Ground-state bootstrap of two coupled Kerr oscillators and one linear mode with two-photon driving

Bosonic modes a, b and c have, with no cut-off on the number of quanta,
  H = a†²a² − (a†² + a²) + 0.5b†²b² − b†b + 0.25(b†² + b²) + 2c†c − 0.5(a†b†a + a†ab) + 0.25(a†b†c + c†ab).
Bound its lowest eigenvalue E₀ on both sides.

Bounds, including derived ones, are rounded outwards (lower ones down, upper ones up). Widths and growth factors come from the printed numbers.

Means are taken in a ground state, averaged over (a, c) → (−a, −c) and complex conjugation, so they are real. The equations of motion are
  [a, H] = 2a†a² − 0.5b†a − 0.5ab + 0.25b†c − 2a†
  [b, H] = b†b² − 0.5a†a + 0.25a†c + 0.5b† − b
  [c, H] = 0.25ab + 2c
Stationarity, ⟨[O, H]⟩ = 0, gives
  O = b: ⟨b†b²⟩ − 0.5⟨a†a⟩ + 0.25⟨c†a⟩ − 0.5⟨b⟩ = 0
  O = a²: 4⟨a†a³⟩ − ⟨a²b⟩ − ⟨b†a²⟩ + 0.5⟨b†ac⟩ + 2⟨a²⟩ − 4⟨a†a⟩ − 2 = 0
  O = b²: 2⟨b†b³⟩ − ⟨a†ab⟩ + 0.5⟨b†c†a⟩ − ⟨b²⟩ + ⟨b†b⟩ + 0.5 = 0
  O = c²: 0.5⟨abc⟩ + 4⟨c²⟩ = 0
  O = a†ab: ⟨a†b†ab²⟩ − 0.5⟨a†²a²⟩ + 0.25⟨a†c†a²⟩ − 0.25⟨c†ab²⟩ + 0.25⟨b†c†ab⟩ + 2⟨a²b⟩ − 2⟨b†a²⟩ − 0.5⟨a†ab⟩ − 0.5⟨a†a⟩ + 0.25⟨c†a⟩ = 0
No operator lowers the ground energy, so ⟨O†[H, O]⟩ ≥ 0:
  O = a: −2⟨a†²a²⟩ + ⟨a†ab⟩ − 0.25⟨c†ab⟩ + 2⟨a²⟩ ≥ 0
  O = a†: 2⟨a†²a²⟩ − ⟨a†ab⟩ + 0.25⟨c†ab⟩ − 2⟨a²⟩ + 4⟨a†a⟩ − ⟨b⟩ ≥ 0
  O = b: −⟨b†²b²⟩ + 0.5⟨a†ab⟩ − 0.25⟨c†ab⟩ − 0.5⟨b²⟩ + ⟨b†b⟩ ≥ 0
  O = b†: ⟨b†²b²⟩ − 0.5⟨a†ab⟩ + 0.25⟨c†ab⟩ + 0.5⟨b²⟩ + ⟨b†b⟩ − 1 ≥ 0
  O = a†a: −0.25⟨c†ab⟩ + 4⟨a²⟩ ≥ 0
  O = a†b: 2⟨a†²b†a²b⟩ − ⟨a†b†²ab²⟩ + 0.5⟨a†²a²b⟩ − 0.25⟨a†c†a²b⟩ − ⟨a†b†ab²⟩ + 0.25⟨b†c†ab²⟩ − 2⟨b†a²b⟩ − 0.5⟨a†ab²⟩ + 5⟨a†b†ab⟩ − ⟨b†²b²⟩ + ⟨a†ab⟩ − 0.5⟨c†ab⟩ − ⟨b†b²⟩ − 0.5⟨b²⟩ + ⟨b†b⟩ ≥ 0

For a short certificate, H equals −4.2 + Σ v†Gv, where the positive pivots of G's Gaussian elimination show that it is a sum of squares:
  v = (a², b†b, a†a, b, b†, 1), G = [0.683, 0, 0, 0, 0, −1; 0, 0.5, −0.01615, 0.064, −0.064, −1.03; 0, −0.01615, 0.317, −0.288, −0.212, −0.1585; 0, 0.064, −0.288, 0.357, 0.25, −0.095; 0, −0.064, −0.212, 0.25, 0.203, 0.159; −1, −1.03, −0.1585, −0.095, 0.159, 3.997], pivots ≈ 0.68, 0.50, 0.32, 0.090, 0.0036, 0.083
    v†Gv = a†²a² − 0.0323a†b†ab + 0.5b†²b² − 0.5(a†b†a + a†ab) − (a†² + a²) + 0.25(b†² + b²) − b†b + 4.2
  v = (ab, c), G = [0.0323, 0.25; 0.25, 2], pivots ≈ 0.032, 0.065
    v†Gv = 0.0323a†b†ab + 0.25(a†b†c + c†ab) + 2c†c
So E₀ ≥ −4.2.

By themselves, squares O†O with O above weight 2 add nothing, since their leading terms can't cancel. They count in the rows that impose both ⟨O†O⟩ ≥ 0 and ⟨O†[H, O]⟩ ≥ 0. The weights are 1 for a and b and 2 for c. The table has the least and greatest ⟨H⟩ that the constraints allow, for all O up to a weight, from exactly checked semidefinite duals. The width between them is relative to 0.788, the best upper bound's gain over the best coherent state, whose energy is about −2.522.

constraints | free moments | lower | upper | width | seconds
squares only | 29 | −3.520 | none | — | 0.03
both, weight 2 | 41 | −3.520 | −1.144 | 3.0 | 0.1
both, weight 3 | 149 | −3.382 | −2.527 | 1.1 | 2
both, weight 4 | 373 | −3.31020 | −3.249 | 0.078 | 59

A trial state with 18 oscillator states a mode gives E₀ ≤ −3.31003. With constraints left out at weight 3, each bound's distance from the opposite end of the best interval, [−3.31020, −3.31003], grows by the factor in brackets:

restriction | lower | upper
O above weight 2 only annihilates | −3.520 (×2.9) | −1.144 (×2.8)
O above weight 2 has at most one creation operator | −3.400 (×1.3) | −1.944 (×1.7)
no O above weight 2 mixes modes | −3.520 (×2.9) | −1.144 (×2.8)
⟨O†O⟩ only to weight 2 | −3.516 (×2.9) | −1.901 (×1.8)

With ⟨H⟩ at most the trial state's energy, the constraints bound other means, beside uncertified values.

mean of | certified at weight 3 | an optimum with squares only
a†a | [1.51, 1.79] | 1.68
b†b | [1.78, 1.92] | 1.95
c†c | [0.028, 0.050] | 0.051
a†²a² | [1.83, 2.33] | 2.13
a†² + a² | [2.66, 2.95] | 2.85
a†b†ab | [2.79, 3.39] | 3.27

The best coherent state, rounded to a = 1.2, b = 0.7 − i and c = −0.1 + 0.2i, gives E₀ ≤ −2.511. On the Fock states |1, 1, 0⟩, |1, 2, 0⟩, |1, 3, 0⟩, |3, 1, 0⟩, |3, 2, 0⟩,
  H = [−1, −0.5√2, 0.25√6, −√6, 0; −0.5√2, −1, −0.5√3, 0, −√6; 0.25√6, −0.5√3, 0, 0, 0; −√6, 0, 0, 5, −1.5√2; 0, −√6, 0, −1.5√2, 5],
and the vector (0.91, 1, 0.11, 0.4, 0.42) gives E₀ ≤ −2.78. The ratio ⟨a†²a²⟩/⟨a†a⟩² is in [0.57, 1.03], which doesn't decide between bunching and antibunching.